Casimir inequalities for a spin-1 Heisenberg strip with three sites, one square and four hexagons per cell

Each cell n ∈ ℤ has spins aₙ, bₙ and cₙ of length 1 (ħ = 1), and

H = Σₙ [aₙ·bₙ + bₙ·cₙ₊₁ + aₙ·cₙ + bₙ·bₙ₊₁ + cₙ·aₙ₊₂].

Bound the ground-state energy per cell, e, in exact rationals by adding angular momenta.

Bounds and percentage ranges are rounded outwards (lower ends down, upper ends up), but a fraction's decimal after ≈ is rounded to the nearest. The gap and percentages come from the printed bounds.

Averaged over n, let x = ⟨aₙ·bₙ + bₙ·cₙ₊₁⟩/2, y = ⟨aₙ·cₙ⟩, z = ⟨bₙ·bₙ₊₁⟩ and u = ⟨cₙ·aₙ₊₂⟩, so that e = 2x + y + z + u. A block here is two groups of spins, with one coupling inside each and one between them. The pairs in a group of total length A add up to [A(A + 1) − Σs(s + 1)]/2, and groups of lengths A ≥ B have a scalar product in [−B(A + 1), AB]. A block's lowest level, averaged over its images under the lattice's symmetries, is a linear inequality on the means, and a linear program combines these.

Single bonds give x ≥ −2, y ≥ −2, z ≥ −2 and u ≥ −2, so e ≥ −4 − 2 − 2 − 2 = −10.

Blocks of three spins:
- b₁·(a₁ + c₂) ≥ −1×(2 + 1), so x ≥ −3/2 (the last optimum had −2).
- c₁·(a₁ + a₃) ≥ −1×(2 + 1), so y + u ≥ −3 (was −4).
- b₂·(b₁ + b₃) ≥ −1×(2 + 1), so z ≥ −3/2 (was −2).
Then e = 2x + (y + u) + z ≥ −3 − 3 − 3/2 = −15/2 = −7.5. An optimal point is x = −3/2, y = −3/2, z = −3/2, u = −3/2.

Blocks of four spins:
- a₃·(c₁ + b₃ + c₃) ≥ −1×(3 + 1), so x + y + u ≥ −4 (was −9/2).
- b₁·(a₁ + b₂ + c₂) ≥ −1×(3 + 1), so 2x + z ≥ −4 (was −9/2).
- b₂·(b₁ + a₂ + b₃) ≥ −1×(3 + 1), so x + 2z ≥ −4 (was −9/2).
Then e = (x + y + u) + (1/3)(2x + z) + (1/3)(x + 2z) ≥ −4 − 4/3 − 4/3 = −20/3 ≈ −6.6667. An optimal point is x = −4/3, y = −5/3, z = −4/3, u = −1.

Blocks of five spins:
- b₂·(b₁ + a₂ + b₃ + c₃) ≥ −1×(4 + 1), so x + z ≥ −5/2 (was −8/3).
Then e = (x + y + u) + (x + z) ≥ −4 − 5/2 = −13/2 = −6.5. An optimal point is x = −1, y = −1, z = −3/2, u = −2. Such blocks of six gain nothing in x, y, z and u alone.

All two-group blocks of up to six among nine consecutive spins (ordered a₁, b₁, c₁, a₂, …), with 17 unknowns, stay at −13/2.

From above, take products of blocks in which two groups at full length are coupled to their least total spin. The projection theorem gives the moments, and a bond between blocks has their product. Periods of 1, 2 and 3 cells were searched.
- Single spins, repeated every two cells: point a₁, b₂, c₂ up and b₁, c₁, a₂ down. Then x = −1, y = −1, z = −1 and u = −1, so e ≤ −5.
- Pairs: nothing lower was found.
- Up to five spins: nothing lower was found.

Numerically, weighted clusters of 8 spins certify e ≥ −6.453 (0.1 s for the best cluster tried), and a matrix-product state of bond dimension 32 certifies e ≤ −6.009 (2 s). The gap between the rational bounds −13/2 and −5 is 1.50, about 25% of |e| ≈ 6.009. By the numerical bounds, the rational lower bound's own error is 3 to 33% of that gap.

The matrix-product state has x = −1.192, y = −1.272, z = −1.133 and u = −1.221 (uncertified). Its excess over −13/2, which includes its own error, is the sum of each inequality's slack times its multiplier:

inequality | slack | multiplier | product
x + y + u ≥ −4 | 0.315 | 1 | 0.315
x + z ≥ −5/2 | 0.175 | 1 | 0.175

These products, from the rounded means, add up to 0.490.

With coupling J on the u bonds, e = 2x + y + z + Ju. Other blocks then matter too:
- a₁·(b₁ + c₁) ≥ −1×(2 + 1), so x + y ≥ −3.
- a₃·(c₁ + b₃) ≥ −1×(2 + 1), so x + u ≥ −3.

J | optimal x, y, z, u | e ≥
0 to 1 | −1, −2, −3/2, −1 | −11/2 − J
1 to 4 | −1, −1, −3/2, −2 | −9/2 − 2J